Casimir bounds for Fe₁₂ as a 3×4 grid

All 12 sites are Fe³⁺ (s = 5/2). H = Σ J Sᵢ·Sⱼ over 17 bonds (model values, cm⁻¹):
J = 60 on 2–3, 4–8, 7–8, 8–12, 10–11
J = 40 on 1–2, 1–5, 3–4, 5–9, 9–10, 11–12
J = 10 on 2–6, 3–7, 5–6, 6–7, 6–10, 7–11
Bound E₀, the lowest of its 2.2×10⁹ energies, by splitting H into solvable pieces.

Bounds, including those in the coupled state's steps, are rounded outwards (lower ones down, upper ones up). Gaps, the slack and its shares come from the printed numbers.

If H is a sum of pieces, E₀ is at least the sum of their lowest eigenvalues. S(A) sums the spins on the sites A, so S(A)² = Σ s(s+1) + 2Σ Sᵢ·Sⱼ. Two such spins of sizes a and b, coupled to c (written a ⊗ b → c), have S(A)·S(B) = [c(c+1) − a(a+1) − b(b+1)]/2. Images are under (1 9)(2 10)(3 11)(4 12).

Minimizing each bond, E₀ ≥ −6×40×(5/2)×(5/2 + 1) − 5×60×(5/2)×(5/2 + 1) − 6×10×(5/2)×(5/2 + 1) = −5250. That would need S₆·S(2,5,7,10) = −4×8.75 = −35, below its minimum −27.5.

A star is a site with some of its neighbours. A linear program shares the couplings among stars:
  10 S₆·S(2,5,7,10) ≥ −10×(5/2)×(10 + 1) = −275
  10 S₃·S(2,4,7) ≥ −10×(5/2)×(15/2 + 1) = −212.5; likewise S₁₁·S(7,10,12)
  60 S₈·S(4,7,12) ≥ −60×(5/2)×(15/2 + 1) = −1275
  20 S₁·S(2,5) ≥ −20×(5/2)×(5 + 1) = −300; likewise S₉·S(5,10)
  20 S₂·S(1,3) ≥ −20×(5/2)×(5 + 1) = −300; likewise S₁₀·S(9,11)
  30 S₃·S(2,4) ≥ −30×(5/2)×(5 + 1) = −450; likewise S₁₁·S(10,12)
  20 S₅·S(1,9) ≥ −20×(5/2)×(5 + 1) = −300
Pairs in several pieces get their full J: 2×20 = 40 on 1–2, 1–5; 30 + 20 + 10 = 60 on 2–3; 30 + 10 = 40 on 3–4 (and pairs equivalent by symmetry). So E₀ ≥ −275 − 2×212.5 − 1275 − 2×300 − 2×300 − 2×450 − 300 = −4375. Bicliques such as S(1,6)·S(2,5) gain nothing.

Any state's mean energy bounds E₀ from above. A collinear state with 2, 4, 5, 7, 10, 12 down satisfies every bond and gives −5×375 − 6×250 − 6×62.5 = −3750. In a coupled state Sᵢ acts as gᵢS(A) (projection theorem), with g = 1 at first. Joining A to B adds the energy K times the product S(A)·S(B), where K = Σ J gᵢgⱼ over the bonds between them:
  Align S(1,6,9) to 15/2: g = 1/3.
  Align S(4,7,12) to 15/2: g = 1/3.
  S(1,6,9) with S₅, 15/2 ⊗ 5/2 → 5: product (30 − 63.75 − 8.75)/2 = −21.25, K = 2×40×(1/3) + 10×(1/3) = 30, energy −637.5; g scales by (63.75 − 21.25)/30 = 17/12 and −5/12.
  S(1,5,6,9) with S₃, 5 ⊗ 5/2 → 15/2: product (63.75 − 30 − 8.75)/2 = 12.5, K = 0, energy 0; g scales by (30 + 12.5)/63.75 = 2/3 and 1/3.
  S(4,7,12) with S₈, 15/2 ⊗ 5/2 → 5: product (30 − 63.75 − 8.75)/2 = −21.25, K = 3×60×(1/3) = 60, energy −1275; g scales by (63.75 − 21.25)/30 = 17/12 and −5/12.
  S(1,3,5,6,9) with S₂, 15/2 ⊗ 5/2 → 5: product (30 − 63.75 − 8.75)/2 = −21.25, K = 40×(17/54) + 60×(1/3) + 10×(17/54) = 965/27, energy < −759.49; g scales by (63.75 − 21.25)/30 = 17/12 and −5/12.
  S(1,2,3,5,6,9) with S₁₁, 5 ⊗ 5/2 → 15/2: product (63.75 − 30 − 8.75)/2 = 12.5, K = 0, energy 0; g scales by (30 + 12.5)/63.75 = 2/3 and 1/3.
  S(4,7,8,12) with S₁₀, 5 ⊗ 5/2 → 15/2: product (63.75 − 30 − 8.75)/2 = 12.5, K = 0, energy 0; g scales by (30 + 12.5)/63.75 = 2/3 and 1/3.
  S(1,2,3,5,6,9,11) with S(4,7,8,10,12), 15/2 ⊗ 15/2 → 0: product (0 − 63.75 − 63.75)/2 = −63.75, K > 22.7604, energy < −1450.97.
So E₀ ≤ −637.5 − 1275 − 759.49 − 1450.97 < −4122.9, with S = 0.

method | certified E₀ | relative gap to −4225.8
17 bonds | ≥ −5250.0 | 24%
+ 50 stars | ≥ −4375.0 | 3.5%
+ 6 bicliques | ≥ −4375.0 | 3.5%
+ mixtures of S(A)², S(B)², S(A)·S(B) on pairs, ≤ 6 connected sites, stars or bicliques (0.3 s) | ≥ −4375.0 | 3.5%
SDP, ⟨O†O⟩ ≥ 0 for O linear in the spins (38 moments, <0.1 s) | ≥ −5250.1 | 24%
SDP, O quadratic (1185 moments, 1 s) | ≥ −4232.6 | 0.16%
collinear | ≤ −3750.0 | 11%
coupled | ≤ −4122.9 | 2.4%
matrix-product state (80 multiplets kept, S = 0, 2 s) | ≤ −4225.8 | 0

Uncertified ⟨Sᵢ·Sⱼ⟩, averaged over images, in the matrix-product state (coupled state in brackets): −7.06 (−6.50) on 1–2, −7.19 (−7.08) on 1–5, −7.32 (−7.08) on 2–3, −6.28 (−6.50) on 2–6, −7.06 (−6.50) on 3–4, −6.16 (−6.50) on 3–7, −6.97 (−7.08) on 4–8, −6.35 (−7.08) on 5–6, −6.88 (−5.97) on 6–7, −7.10 (−7.08) on 7–8. The last split's slack, −4225.8 + 4375 = 149.2, divides among its pieces by how far their means in that state (from unrounded correlations) exceed their minima:
piece | mean | minimum | share with images
30 S₃·S(2,4) | −431.5 | −450 | 25%
20 S₁·S(2,5) | −285 | −300 | 20%
20 S₂·S(1,3) | −287.6 | −300 | 17%
10 S₆·S(2,5,7,10) | −258 | −275 | 11%
10 S₃·S(2,4,7) | −205.4 | −212.5 | 10%
60 S₈·S(4,7,12) | −1262 | −1275 | 9%
20 S₅·S(1,9) | −287.4 | −300 | 8%